Vibrational levels v = 0 to 9 of ⁷⁸Se¹²⁷I

The ²Π state of ⁷⁸Se¹²⁷I, not rotating and with electron spin ignored, is modelled in cm⁻¹ on the whole line by

H = −0.7857 d²/dx² + V, V = 22290y² + 300y³ + 500y⁴ − 400y⁵, y = 1 − e⁻ˣ < 1.

Here x = 1.5(r − 2.477) for a bond length r in Å, and the reduced mass 48.276 u gives the kinetic coefficient K = 0.7857. V was fitted to CCSD(T)/def2-TZVPP energies from 2.27 to 2.77 Å (rms error 0.8 cm⁻¹ about its unrounded minimum) and made to keep a single well outside that range; the rounded numbers define H.

Enclose the eigenvalues E₀ < … < E₉. Could a single Morse curve have these 10 levels? All claims are about this model, not about experiment.

Bounds, including derived ones and any figure marked "at least", are rounded outwards (lower ones down, upper ones up). Unless stated otherwise, widths and differences come from the printed numbers.

A lower bound on E₉ from a trial function needs one on E₁₀ first. The Morse curve M = 22350(y + 0.0005)² − 4 lies under V, since V − M ≈ 3.994 − 22.35y − 60y² + 300y³ + 500y⁴ − 400y⁵ is never negative for y ≤ 1 (Sturm's theorem). Its levels, 265.1638(v + ½) − 0.7857(v + ½)² − 4, are lower bounds by the min–max principle: E₀ ≥ 128.3, E₁ ≥ 391.9, E₂ ≥ 653.9, E₃ ≥ 914.4, E₄ ≥ 1173.3, E₅ ≥ 1430.6, E₆ ≥ 1686.3, E₇ ≥ 1940.5, E₈ ≥ 2193.1, E₉ ≥ 2444.1 and E₁₀ ≥ 2693.5.

As trial functions take φ_v = exp(−(168.22 − v)x − 168.65e⁻ˣ) L_v^(336.44 − 2v)(337.3e⁻ˣ), with L a Laguerre polynomial. They are the eigenfunctions of a Morse curve close to 22348(y + 0.000415)², and their mean energies ε and variances σ² are rational. Kato's inequalities, ε − σ²/(β − ε) ≤ E_v ≤ ε + σ²/(ε − α) for E_(v−1) ≤ α < ε < β ≤ E_(v+1), pass each level's best bound so far to its neighbour. Going down, the first step is 2447.06578 − 3.6361/(2693.5 − 2447.06578) for E₉. Going up from E₀ ≤ 132.1601, the first step is 395.34567 + 2.002/263.18557 for E₁.

v | ε | σ² | lower | upper
0 | 132.16001 | 0.8091 | 132.1569 | 132.1601
1 | 395.34567 | 2.002 | 395.3380 | 395.3533
2 | 657.04176 | 2.501 | 657.0321 | 657.0514
3 | 917.24658 | 2.515 | 917.2368 | 917.2563
4 | 1175.95843 | 2.248 | 1175.9496 | 1175.9672
5 | 1433.17566 | 1.903 | 1433.1682 | 1433.1831
6 | 1688.89662 | 1.676 | 1688.8900 | 1688.9032
7 | 1943.11969 | 1.764 | 1943.1127 | 1943.1267
8 | 2195.84327 | 2.355 | 2195.8338 | 2195.8526
9 | 2447.06578 | 3.6361 | 2447.0510 | 2447.0803

Lehmann's method uses all functions at once: if (H − λ)(H − 2693.5) is negative on a j-dimensional space, at least j levels lie between λ and 2693.5, and as at most 10 lie below that, E_(10−j) > λ. Take exp(−(159.22 + k)x − 168.65e⁻ˣ) for k = 0, …, N − 1, which span φ₀ to φ₉ at N = 10. With Ritz values from above, the widths for some of the levels, in parts per million of the fundamental (263.2 cm⁻¹), are as follows. The first row is the table above, and the others are taken before rounding. Only the first row's time includes optimizing the exponents.

functions | E₀ | E₁ | E₄ | E₇ | E₈ | E₉ | time
one each | 12 | 58 | 67 | 53 | 71 | 110 | 900 ms
N = 10 | <0.001 | <0.001 | 0.0030 | 5.8 | 12 | 40 | 10 ms
N = 14 | <0.001 | <0.001 | <0.001 | <0.001 | <0.001 | 0.082 | 10 ms
N = 18 | <0.001 | <0.001 | <0.001 | <0.001 | <0.001 | <0.001 | 20 ms

For v = 3, 4, 5 and 6, ε is provably below E_v (by up to 0.00066), so the mean alone would have been a false upper bound. The best of these enclosures for ⁷⁸Se¹²⁷I, rounded outwards, are:

v | E_v | E_v − 2E_(v−1) + E_(v−2)
0 | [132.15701, 132.15702] | –
1 | [395.34415, 395.34416] | –
2 | [657.04135, 657.04136] | [−1.48996, −1.48992]
3 | [917.24689, 917.24690] | [−1.49168, −1.49164]
4 | [1175.95909, 1175.95910] | [−1.49336, −1.49332]
5 | [1433.17629, 1433.17630] | [−1.49502, −1.49498]
6 | [1688.89682, 1688.89683] | [−1.49669, −1.49665]
7 | [1943.11909, 1943.11910] | [−1.49828, −1.49824]
8 | [2195.84147, 2195.84148] | [−1.49991, −1.49987]
9 | [2447.06240, 2447.06241] | [−1.50147, −1.50143]

A Morse spectrum has equal second differences, so these levels are not one. Extrapolating it from the lowest three gives 36E₂ − 63E₁ + 28E₀ for v = 9. That lies in [2447.2028, 2447.2041], and is too high by at least 0.14 cm⁻¹.

Gaps and ratios use the printed bounds unless stated. Intermediate decimals and uncertified values are each rounded from full precision.